A lower bound worked in full for 1,2,3-trioxolane (C₂H₄O₃) with C1–H2 and C2–H3 at 1.6 Å, (4e, 4o)

The model geometry is Cs, with these bond lengths in Å: C1–C2 1.56; C1–O3, C2–O1 1.41; O1–O2, O2–O3 1.41; C1–H1, C2–H4 1.10; C1–H2, C2–H3 1.09. Angles: O3–C1–C2 103°, O2–O3–C1 105°, H1–C1–C2 111°, H2–C1–C2 114°. Dihedrals: H1–C1–C2–O1 −119°, H2–C1–C2–O1 115°, O3–C1–C2–O1 0°, O2–O3–C1–C2 about −27°. From there C1–H2 and C2–H3 are set to 1.6 Å, the pieces moving rigidly. H is the Coulomb Hamiltonian of 4 electrons in the 4 natural orbitals of a ¹A′ CASSCF/6-31G solution, with 18 inner orbitals (11 a′, 7 a″) kept full.

Orbitals (Cs labels; main atomic weights):
1 (a′): σ(C1–H2, C2–H3); C 2p 50%, H2/H3 1s 42%
2 (a″): σ(C1–H2, C2–H3); H2/H3 1s 51%, C 2p 38%
3 (a′): σ*(C1–H2, C2–H3); H2/H3 1s 58%, C 2p 32%
4 (a″): σ*(C1–H2, C2–H3); H2/H3 1s 49%, C 2p 38%

With E_pq = Σ_σ a†_pσ a_qσ, and leaving out the constant energy of the nuclei and inner orbitals, H = Σ h_pq E_pq + ½ Σ (pq|rs)(E_pq E_rs − δ_qr E_ps). The integrals below, rounded to whole millihartrees (mEh), define this finite model, whose lower bounds say nothing about the continuum. Those not related to them by permutation symmetry are zero.
h₁₁ = −1499, h₂₂ = −1439, h₃₃ = −1125, h₄₄ = −1074, h₁₃ = 47, h₂₄ = 42
(11|11) = 370, (22|22) = 378, (33|33) = 384, (44|44) = 398, (11|22) = 371, (11|33) = 368, (11|44) = 375, (22|33) = 372, (22|44) = 378, (33|44) = 389
(12|12) = 156, (13|13) = 92, (14|14) = 74, (23|23) = 81, (24|24) = 96, (34|34) = 177
(11|13) = −16, (11|24) = −20, (12|23) = 28, (12|34) = 159, (13|22) = 1, (13|24) = 93, (13|44) = −15, (14|23) = 75, (14|34) = 2, (22|24) = −4, (23|34) = 32, (24|33) = −1, (24|44) = −18

Enclose its lowest singlet energy E by a trial state and a certificate short enough to check.

Energy bounds are rounded outwards (lower ones down, upper ones up), and floors on eigenvalues and the certificate's constant are rounded down. Gaps come from the printed energies.

The determinant Φ with occupations |2200⟩ has E₀ = 2h₁₁ + 2h₂₂ + (11|11) + (22|22) + 4(11|22) − 2(12|12) = −3956. These orthogonal functions have its spin:
E₃₁E₄₂Φ, with squared norm 4 and coupling to Φ 4(13|24) − 2(14|23) = 222
E₃₂²Φ/2, with coupling to Φ (23|23) = 81, lies −2h₂₂ + 2h₃₃ − (22|22) + (33|33) − 4(11|22) + 4(11|33) + 2(12|12) − 2(13|13) = 750 above it
E₄₁²Φ/2, with coupling to Φ (14|14) = 74
E₄₂²Φ/2, with coupling to Φ (24|24) = 96
E₃₁²Φ/2, with coupling to Φ (13|13) = 92
On Φ and these, H − E₀ has the lower triangle [0; 222, 4064; 81, −468, 750; 74, −468, 0, 1026; 96, 54, 177, 156, 930; 92, 54, 156, 177, 0, 916]. The coefficients 1, −0.07, −0.12, −0.08, −0.06, −0.06 give E ≤ −3956 − 45.1992/1.0476 ≤ −3999.14. Full CI, which is numerically exact, gives E ≤ −4028.738, so the correlation energy E₀ − E is 72.738 mEh.

On 4 electrons, H is a sum over pairs of K = (h + h′)/3 + v, where h and h′ act on the pair's two electrons and v is their repulsion. A singlet has on average 3 singlet and 3 triplet pairs. Each costs at least K's lowest eigenvalue for its spin (the D condition). The normalized pair 11 has 2×(−1499)/3 + 370 = −629.3, and 12 has (−1499 − 1439)/3 + 371 ± 156. Here are K's blocks, as rounded lower triangles, each with a floor on its eigenvalues that was proved by exact elimination.
Singlet 11, 13, 22, 24, 33, 44: [−629.3; −0.5, −414.7; 156.0, 39.6, −581.3; 0, 234.0, 14.1, −363.7; 92.0, 22.2, 81.0, 45.3, −366.0; 74.0, 2.8, 96.0, −5.7, 177.0, −318.0] ≥ −766.7
Singlet 12, 14, 23, 34: [−452.3; −6.0, −408.7; 44.7, 252.0, −401.7; 168.0, 2.7, 45.0, −167.0] ≥ −663.3
Triplet 12, 14, 23, 34: [−764.3; −6.0, −556.7; 11.3, 66.0, −563.7; 18.0, −1.3, 19.0, −521.0] ≥ −766.6
Triplet 13, 24: [−598.7; 84.0, −555.7] ≥ −664.0
So E ≥ −3×766.7 − 3×766.6 = −4599.9, a gap of 785% of the correlation energy.

Holes give the Q condition. The full shell has the Fock elements F₁₁ = −1499 + 370 + 2×371 − 156 + 2×368 − 92 + 2×375 − 74 = 777, F₂₂ = −1439 + 378 + 2×371 − 156 + 2×372 − 81 + 2×378 − 96 = 848, F₃₃ = −1125 + 384 + 2×368 − 92 + 2×372 − 81 + 2×389 − 177 = 1167, F₄₄ = −1074 + 398 + 2×375 − 74 + 2×378 − 96 + 2×389 − 177 = 1261, F₁₃ = −27 and F₂₄ = −54, and the energy tr(h + F) = −1084. Its 4 holes have −F for h and the same repulsion, and form 3 singlet and 3 triplet pairs.
Singlet 11, 13, 22, 24, 33, 44: [−148.0; −9.9, −188.0; 156.0, 39.6, −187.3; 0, 234.0, 19.8, −229.0; 92.0, 12.7, 81.0, 45.3, −394.0; 74.0, 2.8, 96.0, 0, 177.0, −442.7] ≥ −601.3
Singlet 12, 14, 23, 34: [−14.7; −2.0, −230.3; 38.0, 252.0, −218.7; 168.0, −4.0, 49.0, −243.3] ≥ −482.4
Triplet 12, 14, 23, 34: [−326.7; −2.0, −378.3; 18.0, 66.0, −380.7; 18.0, −8.0, 15.0, −597.3] ≥ −600.2
Triplet 13, 24: [−372.0; 84.0, −421.0] ≥ −484.0
So E ≥ −1084 − 3×601.3 − 3×600.2 = −4688.5, a gap of 907%.

Subtracting squares first does better. Let γ_pq = ⟨E_pq⟩ and Γ_pq,rs = Σ_στ ⟨a†_pσ a†_qτ a_sτ a_rσ⟩ = Γ_qp,sr = Γ_rs,pq in a real state, so that ⟨H⟩ = Σ h_pq γ_pq + ½ Σ (pr|qs) Γ_pq,rs. ‖B‖² is ⟨B†B⟩ summed over any spin components, P†_pq = a†_p↑a†_q↓ + a†_q↑a†_p↓ (one term if p = q), and T†_pq creates a normalized triplet pair.
s₁ = ‖P†₁₂ + 0.21P†₃₄ + 0.19P†₂₃ + 0.16P†₁₄‖² = 2.2116 − 1.0256γ₁₁ − 1.0361γ₂₂ − 0.0802γ₃₃ − 0.0697γ₄₄ − 0.4472γ₁₃ − 0.3998γ₂₄ + Γ₁₂,₁₂ + Γ₁₂,₂₁ + 0.0256Γ₁₄,₁₄ + 0.0256Γ₁₄,₄₁ + 0.0361Γ₂₃,₂₃ + 0.0361Γ₂₃,₃₂ + 0.0441Γ₃₄,₃₄ + 0.0441Γ₃₄,₄₃ + 0.32Γ₁₂,₁₄ + 0.38Γ₁₂,₂₃ + 0.38Γ₁₂,₃₂ + 0.42Γ₁₂,₃₄ + 0.32Γ₁₂,₄₁ + 0.42Γ₁₂,₄₃ + 0.0608Γ₁₄,₂₃ + 0.0608Γ₁₄,₃₂ + 0.0672Γ₁₄,₃₄ + 0.0672Γ₁₄,₄₃ + 0.0798Γ₂₃,₃₄ + 0.0798Γ₂₃,₄₃
s₂ = ‖P†₂₂ + 0.86P†₁₁ + 0.24P†₃₃ + 0.18P†₄₄‖² = 1.8296 − 0.7396γ₁₁ − γ₂₂ − 0.0576γ₃₃ − 0.0324γ₄₄ + 0.3698Γ₁₁,₁₁ + 0.5Γ₂₂,₂₂ + 0.0288Γ₃₃,₃₃ + 0.0162Γ₄₄,₄₄ + 0.86Γ₁₁,₂₂ + 0.2064Γ₁₁,₃₃ + 0.1548Γ₁₁,₄₄ + 0.24Γ₂₂,₃₃ + 0.18Γ₂₂,₄₄ + 0.0432Γ₃₃,₄₄
s₃ = ‖P†₁₄ + 0.8P†₂₃ − 0.31P†₁₂ − 0.06P†₃₄‖² = 3.4794 − 1.0961γ₁₁ − 0.7361γ₂₂ − 0.6436γ₃₃ − 1.0036γ₄₄ + 0.616γ₁₃ + 0.716γ₂₄ + 0.0961Γ₁₂,₁₂ + 0.0961Γ₁₂,₂₁ + Γ₁₄,₁₄ + Γ₁₄,₄₁ + 0.64Γ₂₃,₂₃ + 0.64Γ₂₃,₃₂ + 0.0036Γ₃₄,₃₄ + 0.0036Γ₃₄,₄₃ − 0.62Γ₁₂,₁₄ − 0.496Γ₁₂,₂₃ − 0.496Γ₁₂,₃₂ + 0.0372Γ₁₂,₃₄ − 0.62Γ₁₂,₄₁ + 0.0372Γ₁₂,₄₃ + 1.6Γ₁₄,₂₃ + 1.6Γ₁₄,₃₂ − 0.12Γ₁₄,₃₄ − 0.12Γ₁₄,₄₃ − 0.096Γ₂₃,₃₄ − 0.096Γ₂₃,₄₃
s₄ = ‖P†₁₃ + 0.97P†₂₄ + 0.45P†₂₂‖² = 4.0843 − γ₁₁ − 1.1434γ₂₂ − γ₃₃ − 0.9409γ₄₄ − 0.873γ₂₄ + Γ₁₃,₁₃ + Γ₁₃,₃₁ + 0.10125Γ₂₂,₂₂ + 0.9409Γ₂₄,₂₄ + 0.9409Γ₂₄,₄₂ + 0.9Γ₁₃,₂₂ + 1.94Γ₁₃,₂₄ + 1.94Γ₁₃,₄₂ + 0.873Γ₂₂,₂₄
s₅ = ‖E₂₄ + 0.95E₁₃ + 0.3E₃₁ + 0.27E₄₂‖² = 0.09γ₁₁ + 0.0729γ₂₂ + 0.9025γ₃₃ + γ₄₄ + 0.9925Γ₁₃,₃₁ + 1.0729Γ₂₄,₄₂ + 0.57Γ₁₁,₃₃ + 1.113Γ₁₂,₃₄ + 2.062Γ₁₄,₃₂ + 0.54Γ₂₂,₄₄
s₆ = ‖T†₁₄ + 0.9T†₂₃ + 0.22T†₁₂‖² = 5.5752 − 1.5726γ₁₁ − 1.2876γ₂₂ − 1.215γ₃₃ − 1.5γ₄₄ + 0.594γ₁₃ − 0.66γ₂₄ + 0.0242Γ₁₂,₁₂ − 0.0242Γ₁₂,₂₁ + 0.5Γ₁₄,₁₄ − 0.5Γ₁₄,₄₁ + 0.405Γ₂₃,₂₃ − 0.405Γ₂₃,₃₂ + 0.22Γ₁₂,₁₄ + 0.198Γ₁₂,₂₃ − 0.198Γ₁₂,₃₂ − 0.22Γ₁₂,₄₁ + 0.9Γ₁₄,₂₃ − 0.9Γ₁₄,₃₂
s₇ = ‖E₁₄ + 0.79E₂₃ + 0.12E₃₂ + 0.12E₄₁‖² = 0.0144γ₁₁ + 0.0144γ₂₂ + 0.6241γ₃₃ + γ₄₄ + 1.0144Γ₁₄,₄₁ + 0.6385Γ₂₃,₃₂ + 0.24Γ₁₁,₄₄ + 0.4296Γ₁₂,₄₃ + 1.6088Γ₁₃,₄₂ + 0.1896Γ₂₂,₃₃
s₈ = ‖P†₁₁ − 0.87P†₂₂ + 0.03P†₄₄‖² = 1.7578 − γ₁₁ − 0.7569γ₂₂ − 0.0009γ₄₄ + 0.5Γ₁₁,₁₁ + 0.37845Γ₂₂,₂₂ + 0.00045Γ₄₄,₄₄ − 0.87Γ₁₁,₂₂ + 0.03Γ₁₁,₄₄ − 0.0261Γ₂₂,₄₄

In ⟨H⟩ − 148s₁ − 175s₂ − 56s₃ − 64.4s₄ − 43s₅ − 71s₆ − 31s₇ − 2.8s₈, these coefficients change:
constant: −2.2116×148 − 1.8296×175 − 3.4794×56 − 4.0843×64.4 − 5.5752×71 − 1.7578×2.8 ≥ −1506.14
γ₁₁: −1499 + 1.0256×148 + 0.7396×175 + 1.0961×56 + 64.4 − 0.09×43 + 1.5726×71 − 0.0144×31 + 2.8 ≈ −981.86
γ₂₂: −1439 + 1.0361×148 + 175 + 0.7361×56 + 1.1434×64.4 − 0.0729×43 + 1.2876×71 − 0.0144×31 + 0.7569×2.8 ≈ −905.84
γ₃₃: −1125 + 0.0802×148 + 0.0576×175 + 0.6436×56 + 64.4 − 0.9025×43 + 1.215×71 − 0.6241×31 ≈ −974.5
γ₄₄: −1074 + 0.0697×148 + 0.0324×175 + 1.0036×56 + 0.9409×64.4 − 43 + 1.5×71 − 31 + 0.0009×2.8 ≈ −908.72
γ₁₃: 94 + 0.4472×148 − 0.616×56 − 0.594×71 ≈ 83.52
γ₂₄: 84 + 0.3998×148 − 0.716×56 + 0.873×64.4 + 0.66×71 ≈ 206.16
Γ₁₁,₁₁: 185 − 0.3698×175 − 0.5×2.8 ≈ 118.89
Γ₁₂,₁₂: 371 − 148 − 0.0961×56 − 0.0242×71 ≈ 215.9
Γ₁₂,₂₁: 156 − 148 − 0.0961×56 + 0.0242×71 ≈ 4.34
Γ₁₃,₁₃: 368 − 64.4 = 303.6
Γ₁₃,₃₁: 92 − 64.4 − 0.9925×43 ≈ −15.08
Γ₁₄,₁₄: 375 − 0.0256×148 − 56 − 0.5×71 ≈ 279.71
Γ₁₄,₄₁: 74 − 0.0256×148 − 56 + 0.5×71 − 1.0144×31 ≈ 18.26
Γ₂₂,₂₂: 189 − 0.5×175 − 0.10125×64.4 − 0.37845×2.8 ≈ 93.92
Γ₂₃,₂₃: 372 − 0.0361×148 − 0.64×56 − 0.405×71 ≈ 302.06
Γ₂₃,₃₂: 81 − 0.0361×148 − 0.64×56 + 0.405×71 − 0.6385×31 ≈ 48.78
Γ₂₄,₂₄: 378 − 0.9409×64.4 ≈ 317.41
Γ₂₄,₄₂: 96 − 0.9409×64.4 − 1.0729×43 ≈ −10.73
Γ₃₃,₃₃: 192 − 0.0288×175 = 186.96
Γ₃₄,₃₄: 389 − 0.0441×148 − 0.0036×56 ≈ 382.27
Γ₃₄,₄₃: 177 − 0.0441×148 − 0.0036×56 ≈ 170.27
Γ₄₄,₄₄: 199 − 0.0162×175 − 0.00045×2.8 ≈ 196.16
Γ₁₁,₂₂: 156 − 0.86×175 + 0.87×2.8 ≈ 7.94
Γ₁₁,₃₃: 92 − 0.2064×175 − 0.57×43 = 31.37
Γ₁₁,₄₄: 74 − 0.1548×175 − 0.24×31 − 0.03×2.8 ≈ 39.39
Γ₁₂,₁₄: −40 − 0.32×148 + 0.62×56 − 0.22×71 = −68.26
Γ₁₂,₂₃: 56 − 0.38×148 + 0.496×56 − 0.198×71 ≈ 13.48
Γ₁₂,₃₂: 2 − 0.38×148 + 0.496×56 + 0.198×71 ≈ −12.41
Γ₁₂,₃₄: 186 − 0.42×148 − 0.0372×56 − 1.113×43 ≈ 73.9
Γ₁₂,₄₁: −0.32×148 + 0.62×56 + 0.22×71 = 2.98
Γ₁₂,₄₃: 150 − 0.42×148 − 0.0372×56 − 0.4296×31 ≈ 72.44
Γ₁₃,₂₂: 56 − 0.9×64.4 = −1.96
Γ₁₃,₂₄: 318 − 1.94×64.4 ≈ 193.06
Γ₁₃,₄₂: 150 − 1.94×64.4 − 1.6088×31 ≈ −24.81
Γ₁₄,₂₃: 318 − 0.0608×148 − 1.6×56 − 0.9×71 ≈ 155.5
Γ₁₄,₃₂: 186 − 0.0608×148 − 1.6×56 − 2.062×43 + 0.9×71 ≈ 62.64
Γ₁₄,₃₄: −30 − 0.0672×148 + 0.12×56 ≈ −33.23
Γ₁₄,₄₃: 4 − 0.0672×148 + 0.12×56 ≈ 0.77
Γ₂₂,₂₄: −8 − 0.873×64.4 ≈ −64.22
Γ₂₂,₃₃: 81 − 0.24×175 − 0.1896×31 ≈ 33.12
Γ₂₂,₄₄: 96 − 0.18×175 − 0.54×43 + 0.0261×2.8 ≈ 41.35
Γ₂₃,₃₄: 64 − 0.0798×148 + 0.096×56 ≈ 57.57
Γ₂₃,₄₃: −2 − 0.0798×148 + 0.096×56 ≈ −8.43
Γ₃₃,₄₄: 177 − 0.0432×175 = 169.44
Sharing each, unrounded, among its equal moments gives new integrals, and a new K.
Singlet 11, 13, 22, 24, 33, 44: [−416.80; −2.94, −363.60; 7.94, −1.39, −416.06; 0, 84.13, 3.18, −298.18; 31.37, 19.68, 33.12, 45.25, −275.75; 39.39, 2.83, 41.35, 23.14, 169.44, −213.48] ≥ −424.47
Singlet 12, 14, 23, 34: [−409.00; 1.72, −332.22; 14.46, 109.07, −275.94; 73.17, −2.31, 58.92, −75.20] ≥ −424.42
Triplet 12, 14, 23, 34: [−417.67; −1.26, −368.75; −0.98, 46.43, −373.50; 0.73, −3.08, −1.36, −415.74] ≥ −418.24
Triplet 13, 24: [−333.44; 108.94, −276.72] ≥ −417.66
So E ≥ −1506.14 − 3×424.47 − 3×418.24 = −4034.27, a gap of 7.6%, and with the short trial state −4034.27 ≤ E ≤ −3999.14.

What each square buys, with the weights optimized afresh each time:
square | E ≥ with those up to it | E ≥ with all but it
s₁ | −4333 | −4321
s₂ | −4113.9 | −4309
s₃ | −4090.7 | −4058.0
s₄ | −4072.5 | −4055.2
s₅ | −4050.5 | −4064.7
s₆ | −4037.5 | −4047.9
s₇ | −4033.7 | −4036.5
s₈ | −4033.0 | −4033.7

A semidefinite program over all squares of aa, a†a† and a†a (DQG) certifies −4028.925 (a gap of 0.26%, in 0.07 s). Adding T1 and T2′, the sums of two squares of cubic operators whose three-electron terms cancel, gives −4028.739 (exact but for rounding).